Relaxation rate of a facilitated spin chain

In equilibrium the sites of an infinite chain independently hold 0 or 1, with probabilities 1/3 and 2/3. Site i is redrawn at rate 1 if at least one of the sets {i − 1, i + 2} and {i + 1, i + 2} holds only 1's, and is frozen otherwise. Bound the generator's gap Δ.

All bounds are rounded outwards (lower ones down, upper ones up). The percentage width comes from the printed bounds, as does the percentage after “at least”, which is rounded down.

Minus the generator is H = Σhᵢ, where hᵢ = g(1 − average over site i), and the rate g depends on the context, which is written with a dot for that site. A site with 11 on its right is always mobile, so that string can spread to free any site, and only constants are invariant.

On 2 free sites (in parentheses) between fixed ones, the nonzero blocks of H are
0(00,01,10,11)11: [[2,−2,0,0], [−1,3,0,−2], [0,0,2,−2], [0,−1,−1,2]]/3, characteristic polynomial x(x − 1)(3x² − 6x + 2), eigenvalues 0, (3 − √3)/3, 1, (3 + √3)/3
0(01,11)10 (and 4 more with this spectrum): [[2,−2], [−1,1]]/3, eigenvalues 0, 1
1(00,01,10,11)11: [[4,−2,−2,0], [−1,3,0,−2], [−1,0,3,−2], [0,−1,−1,2]]/3, eigenvalues 0, 1 (×2), 2

On 3 free sites, the slowest blocks of H are
0(000,001,010,011,100,101,110,111)11: [[2,−2,0,0,0,0,0,0], [−1,3,0,−2,0,0,0,0], [0,0,2,−2,0,0,0,0], [0,−1,−1,4,0,0,0,−2], [0,0,0,0,4,−2,−2,0], [0,0,0,0,−1,3,0,−2], [0,0,0,0,−1,0,3,−2], [0,0,0,−1,0,−1,−1,3]]/3, characteristic polynomial x(x − 1)²(9x² − 21x + 8)(9x³ − 33x² + 32x − 6), eigenvalues 0, 0.245, (7 − √17)/6, 1 (×2), 1.25, …
0(001,011,101,111)10 (and 2 more with this spectrum): [[2,−2,0,0], [−1,3,0,−2], [0,0,2,−2], [0,−1,−1,2]]/3, characteristic polynomial x(x − 1)(3x² − 6x + 2), eigenvalues 0, (3 − √3)/3, 1, (3 + √3)/3
1(000,001,010,011,100,101,110,111)11: [[2,−2,0,0,0,0,0,0], [−1,5,0,−2,0,−2,0,0], [0,0,2,−2,0,0,0,0], [0,−1,−1,4,0,0,0,−2], [0,0,0,0,4,−2,−2,0], [0,−1,0,0,−1,4,0,−2], [0,0,0,0,−1,0,3,−2], [0,0,0,−1,0,−1,−1,3]]/3, characteristic polynomial x(x − 1)(3x² − 6x + 2)(27x⁴ − 162x³ + 333x² − 270x + 70), eigenvalues 0, (3 − √3)/3, 0.493, 1, 1.11, …

Upper bounds. A test function Σₓe^(ikx)uₓ gives Δ ≤ f/S, its Dirichlet form over its variance, per site. Below, [w] is 1 where the string w occurs and 0 elsewhere. For u = [000000] at k = 0, f sums probability × rate × |change|² over one direction of each move that contributes: 00000(1→0)11 8/6561 × 1/3 × 1. S is the Fourier sum of the covariances at all distances, and both come from unrounded values. The best few distinct bounds from each length of string, with k the best multiple of π/2 or π/3 for each u:
u | mean | covariance at distance 0, 1, … | k | S | f | Δ ≤
[0] | 1/3 | 2/9 | 0 | 2/9 | 32/243 | 16/27
[00] | 1/9 | 8/81, 2/81 | 0 | 4/27 | 16/243 | 4/9
[01] | 2/9 | 14/81, −4/81 | π | 22/81 | 16/81 | 8/11
[000] | 1/27 | 26/729, 8/729, 2/729 | 0 | 46/729 | 8/729 | 4/23
[010] | 2/27 | 50/729, −4/729, 8/729 | π | 74/729 | 8/243 | 12/37
[0000] | 1/81 | 80/6561, 26/6561, 8/6561, 2/6561 | 0 | 152/6561 | 8/2187 | 3/19
[00000] | 1/243 | 242/59049, 80/59049, 26/59049, 8/59049, … | 0 | 158/19683 | 8/6561 | 12/79
[000000] | 1/729 | 0.00137, 0.000455, 80/531441, 26/531441, … | 0 | 1444/531441 | 8/19683 | 54/361
Optimizing u on 2, 3, 7, 9 sites (2, 4, 64, 256 parameters, 0.4 s) gives Δ ≤ 4/9, 0.170, 0.0925, 0.0816 at k = 0.

Lower bounds. Let εₘ be the least nonzero level of m consecutive terms with the worst fixed boundary. Terms more than 2 apart commute, so their products are ≥ 0, and ‖h‖ ≤ 1. Squaring the block and adding its translates, as Knabe did, then gives Δ ≥ (mεₘ − 2²)/(m − 2), which no length below makes positive. More flexibly, a semidefinite program makes Σᵢⱼhᵢhⱼ/(m − |i − j|) − γΣhᵢ/m + Y⊗1 − 1⊗Y ≥ 0 on the block, where Y acts on the excited states of m − 1 terms, within each class of strings that they connect. Over all translates Y cancels and only distant products are missing, so H² ≥ γH and Δ ≥ γ.
m | largest matrix | εₘ ≥ | that boundary | unknowns in Y | γ | seconds
3 | 8 | 0.2454 | 0…11 | 17 | fails (≈ −0.22) | 0.02
4 | 16 | 0.1698 | 0…11 | 86 | fails (≈ −0.15) | 0.04
5 | 32 | 0.1349 | 0…11 | 384 | 0.0193 | 0.3
6 | 64 | 0.1148 | 0…11 | 1632 | 0.0336 | 3
7 | 128 | 0.1021 | 0…11 | 6731 | 0.0468 | 78
8 | 256 | 0.0933 | 0…11 | – | not run | 0.1
9 | 512 | 0.0870 | 0…11 | – | not run | 0.6

What mattered at m = 6. Each version of that inequality is limited by a worst block state (uncertified), whose products at distance 0, 1, … add up to about the best γ, in units of its energy. With Y = 0 it has 18, 25, 22, 20, 8, 7% of its energy on successive terms, whereas Y forces equal shares.
version | % of its energy in the leading contexts | products by distance | γ
Y = 0 | 0·11: 65, 1·11: 25, 1·01: 10 | 1.000, −0.413, −0.798, 0.027, 0.025, 0.001 | none
no products beyond distance 2 | 1·11: 51, 0·11: 30, 1·01: 19 | 1.000, −0.096, −1.053 | none
full | 0·11: 67, 1·11: 21, 1·01: 12 | 1.0000, −0.3750, −0.6442, 0.0211, 0.0292, 0.0026 | 0.0336

So 0.0468 ≤ Δ ≤ 0.0816, a width of 43% of the upper bound. The level ε₉ exceeds Δ by at least 6.6%.